A spin-4 Bose gas with collision energies 0, 0, 8, 9, 4: bounds for all particle numbers

N bosons of spin f = 4 share one spatial mode, so each has 9 states. With n_F the number of pairs of total spin F = 0, 2, 4, 6, 8,
H = 8 n₄ + 9 n₆ + 4 n₈.
Bound the ground-state energy E_N for every N, and the energy per pair e = lim 2E_N/N².

Bounds are rounded outwards (lower ones down, upper ones up), and the certificate's constant and x_F terms down. Gaps and percentages come from the printed numbers.

The energy per pair is linear in the fractions x_F of pairs with each F, and any condensate bounds it from above. In one Zeeman state the x_F are squared Clebsch–Gordan coefficients, and the energies are about 4 for |4⟩, 6.333 for |3⟩, 6.531 for |2⟩, 4.914 for |1⟩ and 4.636 for |0⟩. The lowest has x = (0, 0, 0, 0, 1). Among all superpositions of two Zeeman states, the following have the two lowest interior minima. The state √p |4⟩ + √(1 − p) |−4⟩ has 4 p² + 4 (1 − p)² + (4408/1287) p(1 − p), which is 3676/1287 ≤ 2.857 at p = 1/2. The state √p |1⟩ + √(1 − p) |−1⟩ has at most (4919/1001) p² + (4919/1001) (1 − p)² + 5.2116 p(1 − p), which is at most 3.760 at p = 1/2. A search over all 9 amplitudes finds nothing below the best of these, so e ≤ 2.857, with x ≈ (0.111, 0.283, 0.098, 0.008, 0.500).

For k = 1, …, 8, the rank-k multipole's square, N + 2 Σ R_k(F) n_F with the 6j symbol R_k(F) = 9{4 4 F; 4 4 k}, isn't negative. So G_k = Σ R_k(F) x_F ≥ −1/(N − 1), which tends to 0. Minimizing over the x_F under such conditions bounds e from below. Start from e ≥ 0 at x₀ = 1, and each time impose the violated one that gains most. Only the closest runners-up are named, and bounds come from the unrounded minima.
1. G₁ = (−20 x₀ − 17 x₂ − 10 x₄ + x₆ + 16 x₈)/20 is −1 there. Imposing G₁ ≥ 0 gives e ≥ 2.060, at x₂ = 16/33 and x₈ = 17/33. In its place, G₃ (which was −1.0) would give 1.840, G₅ (which was −1.0) would give no gain and G₇ (which was −1.0) would give no gain.
2. G₆ = (2860 x₀ − 1469 x₂ + 1030 x₄ + 601 x₆ + 16 x₈)/2860 is −16/65 there. Imposing G₆ ≥ 0 gives e ≥ 2.117, at x₀ ≈ 0.158, x₂ ≈ 0.313 and x₈ ≈ 0.529. In its place, G₄ (which was −0.022) would give 2.067.
3. G₇ = (−1430 x₀ + 364 x₂ + 560 x₄ + 76 x₆ + x₈)/1430 is −0.078 there. Imposing G₇ ≥ 0 gives e ≥ 2.782, at x₀ = 1/9, x₂ = 200/693, x₄ = 2/21 and x₈ = 50/99. In its place, G₃ (which was −0.091) would give 2.608.
All 8 now hold. As Σ x_F = 1,
8 x₄ + 9 x₆ + 4 x₈ ≥ 2.782 + 1.4643 G₁ + 7.2285 G₆ + 8.5463 G₇ + 4.1715 x₆,
so for every N, 2.782 N(N − 1) − 17.2391 N ≤ 2E_N ≤ (3676/1287) N(N − 1). This certificate is rounded.

Unrounded, the best condensate has G₁ = 0, G₂ ≈ 0.51, G₃ = 0, G₄ ≈ 0.098, G₅ = 0, G₆ ≈ 0.0056, G₇ = 0, G₈ ≈ 0.26. With its energy rounded up to 2.857, the excess of 0.075 over 2.782 comes from the certificate's terms (multiplier times value in the unrounded state), led by 7.2285·0.00559 for G₆ (54%) and 4.1715·0.00808 for x₆ (45%). The other 1% is rounding.

Any q of the bosons have at least the q-particle ground energy, so that energy per pair also bounds e. It can be taken for the plain H, or after subtracting the best multiples of the G_k.
q | levels | e ≥, plain | e ≥, with G_k | gap | time
2 | 5 | 0.000 | 2.782 | 2.6% | <1 ms
3 | 13 | 1.459 | 2.784 | 2.6% | 0.1 s
4 | 33 | 1.459 | 2.791 | 2.3% | 0.2 s
6 | 151 | 2.013 | 2.803 | 1.9% | 0.5 s
8 | 526 | 2.252 | 2.809 | 1.7% | 2 s
Gaps are shares of 257/45 − 2.857, the gain over the mean pair energy. So 2.809 ≤ e ≤ 2.857, with the lower bound from the row q = 8, whose own certificate isn't printed. With the energy capped at that upper bound, the linear program proves that the optimal condensate has 0.103 ≤ x₀ and a spin per boson, √(20 G₁), of at most 1.02.

At finite N, the bounds on E_N are:
N | ≥ (same certificate) | ≥ (linear program at this N) | ≤ (diagonalization) | ≤ (condensate)
6 | −10.0 | 24.0 | 30.3 | 42.9
8 | 8.9 | 48.9 | 63.1 | 80.0
9 | 22.5 | 64.6 | 85.9 | 102.9
12 | 80.1 | 124.2 | 163.2 | 188.6
16 | 195.9 | 247.4 | 308.9 | 342.8